Deep tunnelling of CD₃ in 3-chloro-2-methylpyridine

The CD₃ group of 3-chloro-2-methylpyridine (SMILES Cc1ncccc1Cl) turns about its C–C bond. In cm⁻¹, on 2π-periodic functions,

H = −2.69 d²/dφ² + V, V = 390(1 − cos 3φ)/2 + 9(1 − cos 6φ)/2.

V was fitted to MP2/def2-TZVP energies along a relaxed scan, and F = 2.69 comes from the reduced moment of inertia; the rounded numbers define H.

The ground state, of energy E₀, has period 2π/3. The lowest level whose state gains a phase exp(2πi/3) over that angle lies higher by δ. Bound δ without subtracting two energies. All claims are about this model, not about experiment.

Bounds on E₀, δ and the integrals M and R are rounded outwards (lower ones down, upper ones up), but the tabulated q± and ψ± to the nearest. Ratios, percentages and bounds on δ come from the printed numbers.

Put θ = 3φ, let ψ be the ground state, and write M = ∫ψ² dθ and R = ∫ψ⁻² dθ over one period. Write the other state as fψ, with f(θ + 2π) = exp(2πi/3)f(θ). Then δ = min 24.21∫ψ²|f′|²/∫ψ²|f|². Over any period f changes by √3|f|, so by Cauchy–Schwarz 3|f|² ≤ R∫ψ²|f′|², and δ ≥ 72.63/(MR). Since 4·9 < 390, V rises all the way from θ = 0 to π, and ψ falls. Now try f = 1 + (exp(2πi/3) − 1)t, with t(θ) = R⁻¹∫₀^θ ψ⁻². It has |f|² = 1 − 3t(1 − t), and ψ²t ≤ θ/R up to π, so ∫ψ²|f|² ≥ M − 3π²/R and δ ≤ 72.63/(MR − 3π²).

A rough E₀ is enough. With c = cos θ, exp(1.96c) has local energy 110.9949 − 147.5484c + 84.00514c² ≥ 46.2, which is Barta's lower bound. The state cos^8(θ/2) has ⟨c⟩ = 8/9 and energy 24.21·8²/60 + 390/18 + 9·17/(9·10) ≈ 25.82 + 21.67 + 1.70. So 46.2 ≤ E₀ ≤ 49.2.

Start at the barrier top with ψ = 1, ψ′ = 0, and follow ψ″ = qψ, q = (V − E₀)/24.21, into the well. By Sturm's comparison a larger q makes ψ larger. On 4 steps of 45°, use q₊ = (max V − 46.2)/24.21 or q₋ = (min V − 49.2)/24.21, with values of ψ± at each step's end:

θ | V | q₋ | q₊ | ψ₋ | ψ₊
180° to 135° | 390.0 to 337.4 | 11.90 | 14.20 | 7.55 | 9.67
135° to 90° | 337.4 to 204.0 | 6.394 | 12.03 | 64.5 | 153
90° to 45° | 204.0 to 61.6 | 0.5128 | 6.518 | 211 | 1340
45° to 0° | 61.6 to 0.0 | −2.032 | 0.6367 | held | 4490

The first entries are cosh(3.450π/4) and cosh(3.768π/4). ψ₋ is held constant from the step on which it would turn down, since the true ψ keeps rising. Integrating exactly, M ≤ 2∫ψ₊² ≤ 1.45×10⁷ and R ≤ 2∫ψ₋⁻² ≤ 0.581, which already proves δ ≥ 8.62×10⁻⁶ cm⁻¹. The table refines the steps, and its starred rows use 48.847 ≤ E₀ ≤ 48.848, from 11 plane waves and a Schur complement.

steps | M | R | δ | upper/lower | time
4 | [102000, 1.45×10⁷] | [0.530, 0.581] | [8.62×10⁻⁶, 0.00135] | 160 | 2 ms
20 | [1020000, 2980000] | [0.5321, 0.5380] | [4.53×10⁻⁵, 0.000134] | 3.0 | 2 ms
100 | [1500000, 2070000] | [0.5329, 0.5360] | [6.54×10⁻⁵, 9.09×10⁻⁵] | 1.39 | 8 ms
500 | [1620000, 1920000] | [0.5331, 0.5357] | [7.06×10⁻⁵, 8.42×10⁻⁵] | 1.19 | 40 ms
2500 | [1640000, 1890000] | [0.5332, 0.5357] | [7.17×10⁻⁵, 8.31×10⁻⁵] | 1.16 | 200 ms
2500* | [1673000, 1687000] | [0.535326, 0.535352] | [8.041×10⁻⁵, 8.110×10⁻⁵] | 1.0086 | 200 ms
20000* | [1679400, 1681200] | [0.5353373, 0.5353412] | [8.0698×10⁻⁵, 8.0789×10⁻⁵] | 1.0011 | 1.4 s

At 2500 steps the rough E₀ accounts for 94% of ln(upper/lower). In the end E₀ is known to 0.001 cm⁻¹ and δ to 9.1×10⁻⁸, or 0.11% of itself; subtraction would need both levels to 10 digits (uncertified, it gives 8.0745×10⁻⁵). Half a tunnelling period of the CD₃ group in 3-chloro-2-methylpyridine is about 2.1×10⁻⁷ s. Mathieu's deep-well formula 145.26·√(2/π)·s^(3/4)·exp(−4√s), with s = 390/24.21 ≈ 16.1090 and the term 9(1 − cos 6φ)/2 ignored, gives 9.93×10⁻⁵, or 1.23 times the lower bound.

Gaps and ratios use the printed bounds unless stated. Intermediate decimals and uncertified values are each rounded from full precision. The final bounds are the row with 20000 steps, and the worked staircase is the first row.